Order of two Bloch levels at Y in a rectangular lattice with plane group p2mg

A particle in the infinite continuum has H = −∇² + V, with

V = −0.8 C₁ + 1.5 C₂ − 0.8 C₃
C₁ = cos y
C₂ = sin x sin y
C₃ = sin x sin 2y

The coordinates are the phases bᵢ·r of the cell's reciprocal basis, so ∇² = ∂x² + 1.5∂y², with energies in units of ħ²b₁²/2m. Reciprocal vectors G = (h, j) have integer entries, and |G|² = h² + 1.5j².

At Bloch vector k = (0, 1/2), sector A is even under (x, y) → (−x + π, y) and (x + π, −y). Sector B is even under (−x + π, y), and odd under (−x, −y). Bound their lowest levels, E_A and E_B, and Δ = E_B − E_A.

Bounds are rounded outwards (lower ones down, upper ones up). Percentages, and bounds on Δ for this V, come from the printed numbers.

Term by term V ≥ −(0.8×1 + 1.5×1 + 0.8×1) = −3.1, and subdividing the cell proves V ≥ v = −1.66.

Sector A has symmetrized waves of kinetic energy 0.375, 1.375, 3.375, …, of which nine are needed.

function | kinetic energy t | mean square
f₁ = cos(y/2) | 0.375 | 1/2
f₂ = sin x sin(y/2) | 1.375 | 1/4
f₃ = cos(3y/2) | 3.375 | 1/2
f₄ = cos 2x cos(y/2) | 4.375 | 1/4
f₅ = sin x sin(3y/2) | 4.375 | 1/4
f₆ = cos 2x cos(3y/2) | 7.375 | 1/4
f₇ = cos(5y/2) | 9.375 | 1/2
f₈ = sin x sin(5y/2) | 10.375 | 1/4
f₉ = cos 2x cos(5y/2) | 13.375 | 1/4

C₁f₁ = (1/2) f₁ + (1/2) f₃
C₂f₁ = (1/2) f₂ + (1/2) f₅
C₃f₁ = (1/2) f₅ + (1/2) f₈
Vf₁ = −0.4 f₁ + 0.75 f₂ − 0.4 f₃ + 0.35 f₅ − 0.4 f₈
C₁f₂ = −(1/2) f₂ + (1/2) f₅
C₂f₂ = (1/4) f₁ − (1/4) f₃ − (1/4) f₄ + (1/4) f₆
C₃f₂ = (1/4) f₃ − (1/4) f₆ − (1/4) f₇ + (1/4) f₉
Vf₂ = 0.375 f₁ + 0.4 f₂ − 0.575 f₃ − 0.375 f₄ − 0.4 f₅ + 0.575 f₆ + 0.2 f₇ − 0.2 f₉

So f₁ has energy θ = 0.375 − 0.4 = −0.025, and squared couplings (after normalization) w₂ = 0.75²/2 = 0.28125, w₃ = 0.4² = 0.16, w₅ = 0.35²/2 = 0.06125 and w₈ = 0.4²/2 = 0.08. Orthogonal to f₁ and f₂, H ≥ t + v ≥ 3.375 − 1.66 = 1.715. So E = −0.242 is a lower bound if the Schur complement of H − E on f₁ and f₂ is nonnegative. Each other function lowers that by at most the product of its couplings over t + v − E, which leaves 1/2 × [[a, b], [b, c]], with
a = 0.217 − 0.16/1.957 − 0.06125/2.957 − 0.08/8.957 ≥ 0.1055
c = 1.0085 − 0.330625/1.957 − 0.1503125/2.957 − 0.1653125/5.957 − 0.04/7.957 − 0.02/11.957 ≥ 0.7542
|b| = |0.375 − 0.23/1.957 + 0.07/2.957| ≤ 0.2812
As a > 0 and ac ≥ b², E_A ≥ −0.242. From above, f₁ + u f₂ has energy (−0.025 + 0.75 u + 0.8875 u²)/(1 + 0.5 u²), and u = −0.39 gives E_A ≤ −0.169.

Sector B starts at t = 0.375, 1.375, 3.375, …, of which nine are needed.

function | t | mean square
g₁ = sin(y/2) | 0.375 | 1/2
g₂ = sin x cos(y/2) | 1.375 | 1/4
g₃ = sin(3y/2) | 3.375 | 1/2
g₄ = cos 2x sin(y/2) | 4.375 | 1/4
g₅ = sin x cos(3y/2) | 4.375 | 1/4
g₆ = cos 2x sin(3y/2) | 7.375 | 1/4
g₇ = sin(5y/2) | 9.375 | 1/2
g₈ = sin x cos(5y/2) | 10.375 | 1/4
g₉ = cos 2x sin(5y/2) | 13.375 | 1/4

C₁g₁ = −(1/2) g₁ + (1/2) g₃
C₂g₁ = (1/2) g₂ − (1/2) g₅
C₃g₁ = (1/2) g₅ − (1/2) g₈
Vg₁ = 0.4 g₁ + 0.75 g₂ − 0.4 g₃ − 1.15 g₅ + 0.4 g₈
C₁g₂ = (1/2) g₂ + (1/2) g₅
C₂g₂ = (1/4) g₁ + (1/4) g₃ − (1/4) g₄ − (1/4) g₆
C₃g₂ = (1/4) g₃ − (1/4) g₆ + (1/4) g₇ − (1/4) g₉
Vg₂ = 0.375 g₁ − 0.4 g₂ + 0.175 g₃ − 0.375 g₄ − 0.4 g₅ − 0.175 g₆ − 0.2 g₇ + 0.2 g₉

Here θ = 0.375 + 0.4 = 0.775, and w₂ = 0.75²/2 = 0.28125, w₃ = 0.4² = 0.16, w₅ = 1.15²/2 = 0.66125 and w₈ = 0.4²/2 = 0.08. Keeping g₁ and g₂, with E = 0.1 below 3.375 − 1.66:
a = 0.675 − 0.16/1.615 − 0.66125/2.615 − 0.08/8.615 ≥ 0.313
c = 0.4375 − 0.030625/1.615 − 0.1503125/2.615 − 0.0153125/5.615 − 0.04/7.615 − 0.02/11.615 ≥ 0.351
|b| = |0.375 + 0.07/1.615 − 0.23/2.615| ≤ 0.331
As a > 0 and ac ≥ b², E_B ≥ 0.1. From above, g₁ + u g₂ has energy (0.775 + 0.75 u + 0.4875 u²)/(1 + 0.5 u²), and u = −1.2 gives E_B ≤ 0.34.

So far 0.269 ≤ Δ ≤ 0.582, which already puts A lower. Now let P project on a sector's n functions of least kinetic energy, listed above or not. Ritz's upper bound ignores the rest. Schur's lower bound keeps the couplings to them, but lowers V to −1.66 among them. Aronszajn's lowers W = V + 1.66 ≥ 0 to WP(PWP)⁻¹PW, and also bounds the second level, which Temple's inequality needs.

sector | n | Ritz (upper) | Schur | Aronszajn | Temple | (upper − best lower)/splitting | time
A | 1 | −0.02 | −0.74 | −0.59 | −1.58 | 137% | 3 ms
A | 3 | −0.178 | −0.234 | −0.228 | −0.319 | 12% | 3 ms
A | 8 | −0.2096 | −0.2157 | −0.2154 | −0.2432 | 1.4% | 3 ms
A | 19 | −0.2147579 | −0.2147601 | −0.2147601 | −0.2147955 | 0.00053% | 4 ms
B | 1 | 0.78 | −0.56 | −0.41 | no bound | 286% | 3 ms
B | 3 | 0.266 | 0.172 | 0.181 | −0.066 | 20% | 3 ms
B | 8 | 0.2048 | 0.2009 | 0.2010 | 0.1643 | 0.91% | 3 ms
B | 19 | 0.2014293 | 0.2014246 | 0.2014247 | 0.2013013 | 0.0011% | 4 ms

Hence 0.4161826 ≤ Δ ≤ 0.4161894, and A is lower. Among all the levels at this k (uncertified), E_A is band 1 and E_B is band 2.

First-order perturbation theory gives Δ = 0.8. Second order gives −0.025 − 0.28125/1 − 0.16/3 − 0.06125/4 − 0.08/10 ≈ −0.383 for A, which is provably too low, by about 40% of |Δ|. For B it gives 0.775 − 0.28125/1 − 0.16/3 − 0.66125/4 − 0.08/10 ≈ 0.267, which is provably too high, by about 16% of |Δ|.

By Hellmann–Feynman, ⟨C⟩ is a level's slope in that term's amplitude. The means in the converged states are uncertified, and the last column is proved.

term | mean in f₁ | in state A | in g₁ | in state B | Δ without the term
C₁ | 1/2 | 0.49 | −1/2 | −0.11 | [−0.0816, −0.0815]
C₂ | 0 | −0.23 | 0 | −0.47 | [0.762, 0.763]
C₃ | 0 | −0.04 | 0 | 0.02 | [0.447, 0.448]

Removing C₁ reverses the order.